Sum-rule bounds on the polarizability of HAlF⁺

HAlF⁺ is linear, in the order H–Al–F along z. It has Al–H = 1.55 Å and Al–F = 1.62 Å. Ĥ is the Coulomb Hamiltonian of 8 electrons (14 more are frozen) in 8 orbitals: 6σ² 2π⁴ 7σ² of Hartree–Fock (RHF) in aug-cc-pVDZ, and the 4 virtual combinations spanning their coupled response to an electric field along z. Its rounded integrals define a finite-basis problem, not the continuum one. Energies are in Eh, with totals counted from E(RHF) = −341.713 Eh. The Fock levels are 6σ −0.934 (83% on F), 2π −0.877 (96% on F), 7σ −0.787 (51% on H), v₁ −0.161 (62% on Al), v₂ 0.123 and v₃ 0.329. Percentages are uncertified weights of orbitals on atoms and, below, of vectors in excitations i → a of the RHF determinant (only the largest are listed).

ψ is the lowest of 492 ¹A₁ states (in C₂v). An excited state n, at ω above it, has strength s = |⟨n|Z|ψ⟩|², where Z sums the electrons' coordinates. Bound α_zz = 2Σs/ω in atomic units, from the sums m_k = Σsωᵏ, which are expectation values in ψ, and a sharp floor under ω. Bounds are rounded outwards. Widths are taken from the printed bounds; other table entries, intermediate steps and diagnostics use unrounded values.

Z takes ψ into 491 excited ¹A₁ states, as 55% 7σ → v₁, 26% 2π → v₂ and 13% 6σ → v₃. The lowest (97% 7σ → v₁) has ω ≥ Δ = 0.386. Both ψ and Δ come from an untimed diagonalization, and are then verified. The sums are m₀ = 4.67210, m₁ = 2.53468, m₂ = 1.61001 and m₃ = 1.22667. Putting every ω at Δ gives Unsöld's α_zz ≤ 2m₀/Δ = 9.3442/0.386 ≈ 24.3. The mean is a₁ = m₁/m₀ = 0.54251, so by convexity α_zz ≥ 9.3442/0.54251 ≈ 17.2. With the variance b₁² = m₂/m₀ − a₁² ≈ 0.05028, the worst case is a 2×2 matrix with elements a₁, b₁ and a* that has one level at Δ. That needs a* = 0.386 + 0.05028/(0.54251 − 0.386) ≈ 0.707, so α_zz ≤ 9.3442/(0.54251 − 0.05028/0.7072) ≈ 19.9. From m₃ the true element is a₂ ≈ 0.9611, and 9.3442/(0.54251 − 0.05028/0.9611) ≈ 19.06 is a lower bound again. In general the sums through m_2k fix k Lanczos steps, and α_zz = 2m₀/(a₁ − b₁²/(a₂ − b₂²/…)). As the derivatives of 1/ω alternate in sign, this is too low when cut off after a_k (Gauss), and too high when closed by the a* that puts a pole at Δ (Radau):
k | a_k | b_k | a* | α_zz ≥ | ≤ | width/middle
1 | 0.5425 | 0.2242 | 0.7072 | 17.2 | 19.9 | 15%
2 | 0.9611 | 0.5460 | 1.560 | 19.06 | 19.59 | 2.7%
3 | 2.106 | 0.8620 | 1.749 | 19.42 | 19.54 | 0.62%
4 | 2.587 | 1.091 | 1.804 | 19.489 | 19.521 | 0.16%
5 | 3.255 | 2.001 | 3.146 | 19.503 | 19.517 | 0.072%
6 | 4.566 | 1.921 | 2.985 | 19.5107 | 19.5153 | 0.024%

The 6 steps take 2 ms. At k = 2, Gauss puts the rounded strengths 3.930 at 0.445 and 0.742 at 1.059, and Radau 2.934 at 0.386, 1.704 at 0.785 and 0.035 at 1.894. The uncertified spectrum's main lines are 2.78 at 0.387 (97% 7σ → v₁), 0.976 at 0.692 (87% 2π → v₂) and 0.419 at 0.946 (79% 6σ → v₃). Radau's pole at Δ gives 78% of its bound, and the real level 74% of α_zz. The upper side has 13% of the unrounded slack. The oscillator strengths sum to 2m₁ = 5.07, against 8 active electrons.

For comparison, coupled Hartree–Fock with all electrons and all of aug-cc-pVDZ gives α_zz = 19.1 (uncertified). At a frequency ν < 0.386, 2/ω becomes 1/(ω − ν) + 1/(ω + ν). At k = 6, the ν² coefficient of α_zz lies in [106.54, 106.94], and α_zz(ν) in:
ν | k = 1 | k = 2 | k = 6
0.12 | [18.1, 21.7] | [20.46, 21.32] | [21.196, 21.209]
0.23 | [20.9, 29.1] | [25.5, 28.4] | [27.969, 28.061]
0.35 | [29.5, 95.8] | [47.8, 91.0] | [82.3, 87.9]